Exactly solvable pieces for the spin-2 Heisenberg model on the stacked maple-leaf lattice, J = (1, 1, 1, 1)

Spins 2 sit on the infinite stacked maple-leaf lattice (identical layers directly above each other). Its 3D cell has six sites (A1 to A6), and A4(0,−1,0) is A4 shifted by (0,−1,0) cells. Each cell's 21 bonds form four symmetry classes:
class 1, J₁ = 1: A1–A2, A1–A5, A2–A5, A3–A4, A3–A6, A4–A6 (in a layer, making triangles)
class 2, J₂ = 1: A1–A4(0,−1,0), A2–A6, A3–A5(−1,0,0) (in a layer, making dimers)
class 3, J₃ = 1: A1–A3(1,0,0), A1–A6(0,−1,0), A2–A3, A2–A4(0,−1,0), A4–A5(−1,0,0), A5–A6 (in a layer, making hexagons)
class 4, J₄ = 1: A1–A1(0,0,1), A2–A2(0,0,1), A3–A3(0,0,1), A4–A4(0,0,1), A5–A5(0,0,1), A6–A6(0,0,1) (between layers, making chains)
H = Σ J Sᵢ·Sⱼ counts each bond once, with ħ = 1. Bound the ground-state energy per site, e.

Decimal bounds are rounded outwards (lower ones down, upper ones up). Gaps and percentages come from the printed numbers.

Let cₖ be the mean of ⟨S·S⟩ over class k. The classes have 1, 1/2, 1 and 1 bonds per site, so e = c₁ + (1/2)c₂ + c₃ + c₄. An operator inequality on a small piece, averaged over its symmetry copies, constrains c₁, c₂, c₃ and c₄ in any state. Minimizing e under such constraints gives a lower bound. A piece's sites are numbered as listed, and a sum of spins shares its letter with its quantum number.

Single bonds allow −6 ≤ c₁, c₂, c₃, c₄ ≤ 4, so e ≥ −21, with the optimum c = (−6, −6, −6, −6).

Stars.
(a) On the seven-arm star {A1, A2, A5, A1(0,0,1), A1(0,0,−1), A3(1,0,0), A4(0,−1,0), A6(0,−1,0)}, K = S₂+…+S₈ and T = S₁+K give S₁·K = (1/2)T(T+1) − (1/2)K(K+1) − 3, with minimum −30 at (K, T) = (14, 12) (next −28 at (13, 11), then −26 at (12, 10)). Its bonds 1–2, 1–3 (class 1), 1–7 (class 2), 1–6, 1–8 (class 3) and 1–4, 1–5 (class 4) give 2c₁ + c₂ + 2c₃ + 2c₄ ≥ −30, which the last optimum's −42 violates.
By (a), e = (1/2)(2c₁ + c₂ + 2c₃ + 2c₄) ≥ −15, now at c = (−4, −4, −5, −4).

Simplices.
(b) On the triangle {A1, A5, A3(1,0,0)}, T = S₁+S₂+S₃ gives S₁·S₂ + S₁·S₃ + S₂·S₃ = (1/2)T(T+1) − 9, with minimum −9 at T = 0 (next −8 at 1, then −6 at 2). Its bonds 1–2 (class 1), 2–3 (class 2) and 1–3 (class 3) give c₁ + c₂ + c₃ ≥ −9, which the last optimum's −13 violates.
(c) The triangle {A1, A2, A5} has the levels of (b). Its three bonds of class 1 give 3c₁ ≥ −9, which the last optimum's −12 violates.
The new optimum also rests on a piece of an earlier kind.
(d) On the three-arm star {A1, A1(0,0,1), A1(0,0,−1), A3(1,0,0)}, K = S₂+S₃+S₄ and T = S₁+K give S₁·K = (1/2)T(T+1) − (1/2)K(K+1) − 3, with minimum −14 at (K, T) = (6, 4) (next −12 at (5, 3), then −10 at (4, 2)). Its bonds 1–4 (class 3) and 1–2, 1–3 (class 4) give c₃ + 2c₄ ≥ −14, which the last optimum's −13 satisfies.
By (d), (b) and (c), e = (1/2)(c₃ + 2c₄) + (1/2)(c₁ + c₂ + c₃) + (1/6)(3c₁) ≥ −7 − 9/2 − 3/2 = −13, now at c = (−3, −2, −4, −5).

Complete multipartite pieces gain nothing, as c = (−3, −2, −4, −5) still satisfies all 5 inequalities kept for these pieces, which aren't listed here.

Pieces with weighted inner bonds.
(e) On the 5-site piece {A1, A1(0,0,1), A1(0,0,−1), A5, A3(1,0,0)}, K = S₄+S₅, L = S₂+S₃+K and T = S₁+L give 3S₁·L + 2S₄·S₅ = (3/2)T(T+1) − (3/2)L(L+1) + K(K+1) − 21, with minimum −48 at (K, L, T) = (2, 6, 4) and (3, 7, 5) (next −46 at (1, 5, 3) and (4, 8, 6)). Its bonds 1–4 (class 1), 4–5 (class 2), 1–5 (class 3) and 1–2, 1–3 (class 4), counted with their weights, give 3c₁ + 2c₂ + 3c₃ + 6c₄ ≥ −48, which the last optimum's −55 violates.
(f) The 5-site piece {A1, A1(0,0,1), A6(0,−1,0), A5, A3(1,0,0)} has the levels of (e). Its bonds 1–4 (class 1), 4–5 (class 2), 1–3, 1–5 (class 3) and 1–2 (class 4), counted with their weights, give 3c₁ + 2c₂ + 6c₃ + 3c₄ ≥ −48, which the last optimum's −52 violates.
(g) On the bow tie {A1, A5, A3(1,0,0), A4(0,−1,0), A6(0,−1,0)}, K = S₂+S₃, L = S₄+S₅, M = K+L and T = S₁+M give 3S₁·M + 2S₄·S₅ + 2S₂·S₃ = (3/2)T(T+1) − (3/2)M(M+1) + L(L+1) + K(K+1) − 33, with minimum −42 at (K, L, M, T) = (2, 2, 4, 2), (2, 3, 5, 3) and (3, 3, 6, 4) (next −40), up to swapping like groups of sites. Its bonds 1–2, 4–5 (class 1), 1–4, 2–3 (class 2) and 1–3, 1–5 (class 3), counted with their weights, give 5c₁ + 5c₂ + 6c₃ ≥ −42, which the last optimum's −49 violates.
(h) On the 7-site piece {A1, A1(0,0,1), A1(0,0,−1), A6(0,−1,0), A5, A2, A3(1,0,0)}, K = S₆+S₇, L = S₅+K, M = S₂+S₃+S₄+L and T = S₁+M give 2S₁·M + S₅·K = T(T+1) − M(M+1) + (1/2)L(L+1) − (1/2)K(K+1) − 9, with minimum −47 at (K, L, M, T) = (4, 3, 9, 7) and (4, 4, 10, 8) (next −46 at (4, 2, 8, 6) and (4, 5, 11, 9)). Its bonds 1–5, 1–6, 5–6 (class 1), 5–7 (class 2), 1–4, 1–7 (class 3) and 1–2, 1–3 (class 4), counted with their weights, give 5c₁ + c₂ + 4c₃ + 4c₄ ≥ −47, which the last optimum's −53 violates.
By (e), (f), (g) and (h), e = (9/98)(3c₁ + 2c₂ + 3c₃ + 6c₄) + (1/49)(3c₁ + 2c₂ + 6c₃ + 3c₄) + (1/28)(5c₁ + 5c₂ + 6c₃) + (19/196)(5c₁ + c₂ + 4c₃ + 4c₄) ≥ −216/49 − 48/49 − 3/2 − 893/196 = −2243/196, now at c = (−213/98, −93/98, −431/98, −431/98).

Trial states give upper bounds.
Point the spins in a plane, with A1 at 0°, A2 at 120°, A3 at 270°, A4 at 150°, A5 at 240°, A6 at 30°, and turn them by 240°, 240° and 180° per cell along the three axes. Then c₁ = 4cos 120°, c₂ = 4cos 90°, c₃ = 4cos 150° and c₄ = 4cos 180°, so e ≤ −9.4641.
Put A3 and A5 down and A1, A2, A4 and A6 up, reversing with each step along the second or third axis. Then 4 of 6, 1 of 3, 6 of 6 and 6 of 6 bonds are antiparallel, so c = (−4/3, 4/3, −4, −4) and e ≤ −26/3 < −8.6666.
On each antiparallel bond, with i up and j down, now apply exp(−2iθ SˣᵢSʸⱼ), and write s = sin θ, u = cos θ. These gates commute, and a partner of spin S shortens a site's mean spin by u^(2S). Summing 2S over a site's partners gives m = 24 (A1, A3, A4, A5) and 20 (A2, A6). With g = uᵐ⁻¹, a gated bond's ⟨S·S⟩ is multiplied by gᵢgⱼ + s(gᵢ + gⱼ), and any other's by u^(2S) for each partner that its ends don't share:
  c₁ = (4/3)u²⁸ − (4/3)u⁴² − (4/3)u⁴⁶ − (4/3)su¹⁹ − 4su²³
  c₂ = (4/3)u²⁴ + (4/3)u³² − (4/3)u⁴⁶ − (8/3)su²³
  c₃ = −(8/3)u⁴² − (4/3)u⁴⁶ − (8/3)su¹⁹ − (16/3)su²³
  c₄ = −(4/3)u³⁸ − (8/3)u⁴⁶ − (8/3)su¹⁹ − (16/3)su²³
At s = 0.05, c ≈ (−1.49580, 1.18658, −4.17815, −4.17818) and e ≤ −9.2588.

Each row keeps the pieces above it, except in the last column. Gaps run from the exact fractions above to the −9.4641 of the coplanar state, relative to its magnitude.
pieces added | inequalities kept for these pieces (the strongest for each left side) | e ≥ | gap | e ≥ from these and single bonds
single bonds | 8 | −21.0000 | 122% | −21.0000
stars | 36 | −15.0000 | 58% | −15.0000
simplices | 2 | −13.0000 | 37% | −15.0000
complete multipartite pieces | 5 | −13.0000 | 37% | −17.5000
pieces with weighted inner bonds | 487 | −11.4439 | 21% | −11.4439
The last column also rests on:
  2c₁ + c₂ + c₃ ≥ −20, from equal weights on the square {A1, A2, A5, A4(0,−1,0)} (opposite corners first)
  2c₁ + 2c₄ ≥ −20, from equal weights on the square {A1, A2(0,0,1), A2, A1(0,0,1)} (opposite corners first)
  2c₃ + 2c₄ ≥ −20, from equal weights on the square {A1, A3(1,0,1), A1(0,0,1), A3(1,0,0)} (opposite corners first)
  2c₂ + 2c₄ ≥ −20, from equal weights on the square {A1, A4(0,−1,1), A1(0,0,1), A4(0,−1,0)} (opposite corners first)
  for simplices, e = (1/2)c₃ + c₄ + (1/2)(c₁ + c₂ + c₃) + (1/6)(3c₁) ≥ −3 − 6 − 9/2 − 3/2 = −15
  for complete multipartite pieces, e = (3/8)(2c₁ + c₂ + c₃) + (1/8)(2c₁ + 2c₄) + (5/16)(2c₃ + 2c₄) + (1/16)(2c₂ + 2c₄) ≥ −15/2 − 5/2 − 25/4 − 5/4 = −35/2
Of the inequalities kept in all rows together, 518 aren't printed above, as no bound in the table needs them.

So −11.4439 ≤ e ≤ −9.4641. The coplanar state, with c ≈ (−2, 0, −3.4641, −4), leaves slack 7.6077 in (e), 9.2154 in (f), 11.2154 in (g) and 7.1436 in (h). Multiplied by 9/98, 1/49, 1/28 and 19/196, that is 35.3%, 9.5%, 20.2% and 35.0% of the gap of 1.9798. With e ≤ −9.4641, single bonds and the lettered inequalities force −3.000 ≤ c₁ ≤ 2.633; c₃ ≤ 2.072; c₄ ≤ −1.364.

Varying J₄ alone also uses:
  2c₃ + 2c₄ ≥ −18, from equal weights on the four-arm star {A1, A1(0,0,1), A1(0,0,−1), A3(1,0,0), A6(0,−1,0)}
  2c₁ + c₂ + 2c₃ + 4c₄ ≥ −32, from weights 2 (1–2, 1–3, 1–4, 1–5) and 1 (4–5) on the 5-site piece {A1, A1(0,0,1), A1(0,0,−1), A5, A3(1,0,0)}
  5c₁ + c₂ + 4c₃ ≥ −31, from weights 2 (1–2, 1–3, 1–4, 1–5) and 1 (3–4, 3–5) on the 5-site piece {A1, A6(0,−1,0), A5, A2, A3(1,0,0)}
  3c₁ + 2c₂ + 5c₃ ≥ −31, from weights 2 (1–2, 1–3, 1–4, 1–5) and 1 (3–4, 3–5) on the 5-site piece {A1, A3(1,0,0), A4(0,−1,0), A2, A6(0,−1,0)}
  2c₁ + 3c₂ + 6c₃ + 6c₄ ≥ −60, from weights 3 (1–2, 1–3, 1–4, 1–5, 1–6) and 2 (5–6) on the 6-site piece {A1, A1(0,0,1), A1(0,0,−1), A3(1,0,0), A4(0,−1,0), A6(0,−1,0)}
  12c₁ + 2c₂ + 10c₃ + 10c₄ ≥ −116, from weights 5 (1–2, 1–3, 1–4, 1–5, 1–6, 1–7) and 2 (5–6, 5–7) on the 7-site piece {A1, A1(0,0,1), A1(0,0,−1), A6(0,−1,0), A5, A2, A3(1,0,0)}
The bound is then a broken line:
J₄ | optimal c | e ≥
0 to 45/92 | (−5/2, −1/2, −9/2, −4) | −29/4 − 4J₄
45/92 to 73/142 | (−375/163, −99/163, −746/163, −675/163) | −2341/326 − (675/163)J₄
73/142 to 31/58 | (−9/4, −3/4, −9/2, −17/4) | −57/8 − (17/4)J₄
31/58 to 3/2 | (−213/98, −93/98, −431/98, −431/98) | −1381/196 − (431/98)J₄
3/2 to 49/31 | (−15/7, −6/7, −31/7, −31/7) | −7 − (31/7)J₄
49/31 to 5/3 | (−33/16, −5/8, −215/48, −217/48) | −329/48 − (217/48)J₄
5/3 to 2 | (−13/6, 0, −25/6, −29/6) | −19/3 − (29/6)J₄